A one-dimensional atom ABC with contact forces

The real line holds one particle A of mass 2 and charge −1, one particle B of mass 1 and charge −1 and a fixed centre C of charge 1. H = Σpᵢ²/2mᵢ + Σgᵢⱼδ(xᵢ − xⱼ) over three pairs (ħ = 1), with the charges' products g(AB) = 1, g(AC) = −1 and g(BC) = −1. Is ABC stable, and where is the bottom E of its spectrum?

Decimal bounds, including those on the margin of stability, are rounded outwards (lower ones down, upper ones up). Percentages come from the printed bounds.

A pair of reduced mass μ has the cusp exp(−κ|x|), with κ = −μg: κ(AB) = −1 × 2/3 = −2/3, κ(AC) = 1 × 2 = 2 and κ(BC) = 1 × 1 = 1. So AC is bound at −½ × 2 × 1 = −1 and BC is bound at −½ × 1 × 1 = −1/2.

Share each particle's kinetic energy equally among its attractive pairs (one for A, one for B), which then have reduced masses μ(AC) = 2 and μ(BC) = 1. Dropping the AB repulsion leaves E ≥ −Σμg²/2 = −3/2 = −1.5000.

Barta: E is at least the least Hψ/ψ of any positive ψ. The product ψ of the three cusps cancels every δ, and decays in each gap at the rate a = Σκ of the pairs spanning it. With vᵢ = −∂ᵢ ln ψ/mᵢ, the three orderings up to reflection have
ordering | a | v | Hψ/ψ = −Σ½mv² | probability
ABC | 4/3, 3 | −2/3, −5/3, 0 | −4/9 − 25/18 = −11/6 | 1/14
ACB | 4/3, 1/3 | −2/3, 0, 1/3 | −4/9 − 1/18 = −1/2 | 9/14
BAC | 1/3, 3 | −1/3, −4/3, 0 | −1/18 − 16/9 = −11/6 | 2/7
The least value, in ABC and BAC, proves E ≥ −11/6 ≥ −1.8334. The probabilities go as 1/Πa, and averaging gives E ≤ −41/42 ≤ −0.9761.

The v need not be a gradient. Squaring ∂ᵢ + mᵢvᵢ proves E ≥ −max Σ½mv² whenever the separation speeds of two neighbours, before and after their exchange, add up to at least −2g: −2 for AB, 2 for AC and 2 for BC. The centre C keeps v = 0. The optimum rounds to this, with v reversed and negated in mirror images.
ordering | v | Σ½mv²
ABC | −0.28, −1.43, 0 | 1.10085
ACB | −0.96, 0, 0.57 | 1.08405
BAC | −0.19, −1.04, 0 | 1.09965
In ACB, for instance, AC has 0.96 + 1.04 = 2 with CAB and CB has 0.57 + 1.43 = 2 with ABC. Hence E ≥ −1.10085.

For an upper bound, let the rate in a gap depend freely on the two groups that it separates: a = 1.7 for A–BC, 0.39 for B–AC and 2.7 for C–AB.
ordering | probability | v | Σ½mv² | contacts Σga
ABC | 0.0814 | −0.85, −1, 0 | 1.223 | 1.7 − 2.7 = −1
ACB | 0.5637 | −0.85, 0, 0.39 | 0.7986 | −1.7 − 0.39 = −2.09
BAC | 0.3549 | −0.39, −1.155, 0 | 1.410 | 0.39 − 2.7 = −2.31
The unrounded entries give E ≤ −1.0292, and sums of 3, 8 and 24 such functions give −1.0409, −1.0526 and −1.0543 (0.55 s).

Against E ≤ −1.0543, relative gaps are 42% for shared kinetic energy, 74% for Barta and 3.6% for the unrounded v, whose bound is −1.0926 (8 ms). Dropping the AB repulsion lowers that to −1.500. Uncertified, the optimum's multipliers (and the trial state) give probability 0.467 (0.526) to ACB, 0.398 (0.389) to BAC and 0.135 (0.085) to ABC, while ⟨δ⟩ is 0.15 (0.23) for AB, 1.80 (1.89) for AC and 0.54 (0.45) for BC.

Thresholds are −1 for B + AC, −1/2 for A + BC and 0 for C + AB. So ABC is stable, by at least 0.0543 and at most 0.0926, against B + AC.